A one-dimensional cluster A₂BC with contact forces

The real line holds two bosons A of mass 2, one particle B of mass 1 and one particle C of mass 2. H = Σpᵢ²/2mᵢ + Σgᵢⱼδ(xᵢ − xⱼ) over six pairs (ħ = 1), where g(AA) = −2, g(AB) = 0, g(AC) = −1 and g(BC) = −1. Is A₂BC stable, and where is the bottom E of its spectrum?

Decimal bounds, including those on the margin of stability, are rounded outwards (lower ones down, upper ones up). Percentages come from the printed bounds.

A pair of reduced mass μ has the cusp exp(−κ|x|), with κ = −μg: κ(AA) = 2 × 1 = 2, κ(AB) = 0 × 2/3 = 0, κ(AC) = 1 × 1 = 1 and κ(BC) = 1 × 2/3 = 2/3. So A₂ is bound at −½ × 2 × 2 = −2, AC is bound at −½ × 1 × 1 = −1/2 and BC is bound at −½ × 2/3 × 1 = −1/3.

Hall–Post: the internal kinetic energy is the sum of the pairs' relative ones with weights (mᵢ + mⱼ)/7, and each weight divides that pair's energy. That gives E ≥ −2/(4/7) − 2 × (1/2)/(4/7) − (1/3)/(3/7) = −217/36 ≥ −6.0278.

Barta: E is at least the least Hψ/ψ of any positive ψ. The product ψ of the six cusps cancels every δ, and decays in each gap at the rate a = Σκ of the pairs spanning it. With vᵢ = −∂ᵢ ln ψ/mᵢ, the six orderings up to reflection have
ordering | a | v | Hψ/ψ = −Σ½mv² | probability
AABC | 3, 2, 8/3 | −3/2, 1/2, −2/3, 4/3 | −9/4 − 1/4 − 2/9 − 16/9 = −9/2 | 3/32
AACB | 3, 2, 2/3 | −3/2, 1/2, 2/3, 2/3 | −9/4 − 1/4 − 4/9 − 2/9 = −19/6 | 3/8
ABAC | 3, 11/3, 8/3 | −3/2, −2/3, 1/2, 4/3 | −9/4 − 2/9 − 1/4 − 16/9 = −9/2 | 9/176
ABCA | 3, 11/3, 3 | −3/2, −2/3, 1/3, 3/2 | −9/4 − 2/9 − 1/9 − 9/4 = −29/6 | 1/22
ACAB | 3, 11/3, 2/3 | −3/2, −1/3, 3/2, 2/3 | −9/4 − 1/9 − 9/4 − 2/9 = −29/6 | 9/44
BAAC | 2/3, 11/3, 8/3 | −2/3, −3/2, 1/2, 4/3 | −2/9 − 9/4 − 1/4 − 16/9 = −9/2 | 81/352
The least value, in ABCA and ACAB, proves E ≥ −29/6 ≥ −4.8334. The probabilities go as 1/Πa, and averaging gives E ≤ −49/12 ≤ −4.0833.

The v need not be a gradient. Squaring ∂ᵢ + mᵢvᵢ proves E ≥ −max Σ½mv² whenever the separation speeds of two neighbours, before and after their exchange, add up to at least −2g: 4 for AA, 0 for AB, 2 for AC and 2 for BC. The optimum rounds to this, with v reversed and negated in mirror images.
ordering | v | Σ½mv²
AABC | −1.48, 0.52, −0.57, 1.24 | 4.16085
AACB | −1.68, 0.32, 0.84, 1.03 | 4.16085
ABAC | −1.43, −0.64, 0.45, 1.31 | 4.1683
ABCA | −1.35, −0.72, 0.28, 1.42 | 4.1765
ACAB | −1.48, −0.17, 1.31, 0.68 | 4.1666
BAAC | −0.66, −1.45, 0.55, 1.24 | 4.1604
In AACB, for instance, AA has 2 × 2 = 4, AC has 0.52 + 1.48 = 2 with ACAB and CB has 0.19 + 1.81 = 2 with AABC. Hence E ≥ −4.1765.

For an upper bound, let the rate in a gap depend freely on the two groups that it separates: a = 3.1 for A–ABC, 0.79 for B–A₂C, 2.6 for C–A₂B, 2.3 for A₂–BC and 3.6 for AB–AC.
ordering | probability, rounded to sum to 1 | v | Σ½mv² | contacts Σga
AABC | 0.0993 | −1.55, 0.4, −0.3, 1.3 | 4.298 | −6.2 − 2.6 = −8.8
AACB | 0.3266 | −1.55, 0.4, 0.755, 0.79 | 3.445 | −6.2 − 2.3 − 0.79 = −9.29
ABAC | 0.0634 | −1.55, −0.5, 0.5, 1.3 | 4.468 | −2.6
ABCA | 0.0532 | −1.55, −0.5, 0.25, 1.55 | 4.993 | −3.6 − 3.1 = −6.7
ACAB | 0.2087 | −1.55, −0.25, 1.405, 0.79 | 4.751 | −3.1 − 3.6 = −6.7
BAAC | 0.2488 | −0.79, −1.405, 0.5, 1.3 | 4.226 | −7.2 − 2.6 = −9.8
The unrounded entries give E ≤ −4.1222, and sums of 3, 8 and 24 such functions, with identical particles told apart and then symmetrized, give −4.1294, −4.1369 and −4.1389 (1.0 s).

Against E ≤ −4.1389, relative gaps are 46% for Hall–Post, 17% for Barta and 0.59% for the unrounded v, whose bound is −4.1634 (10 ms). Uncertified, the optimum's multipliers (and the trial state) give probability 0.273 (0.304) to AACB, 0.269 (0.261) to BAAC and 0.225 (0.214) to ACAB, the trial state's three likeliest orderings, while ⟨δ⟩ is 2.21 (2.20) for AA, 0.55 (0.58) for AB, 1.57 (1.57) for AC and 0.76 (0.73) for BC.

The same bound on the fragments gives thresholds of at least −3.7664 for B + A₂C, −7/3 for A₂ + BC, at least −2.0001 for C + A₂B, at least −0.8699 for A + ABC and −1/2 for AB + AC. So A₂BC is stable, by at least 0.3725, or about 9.0% of |E|.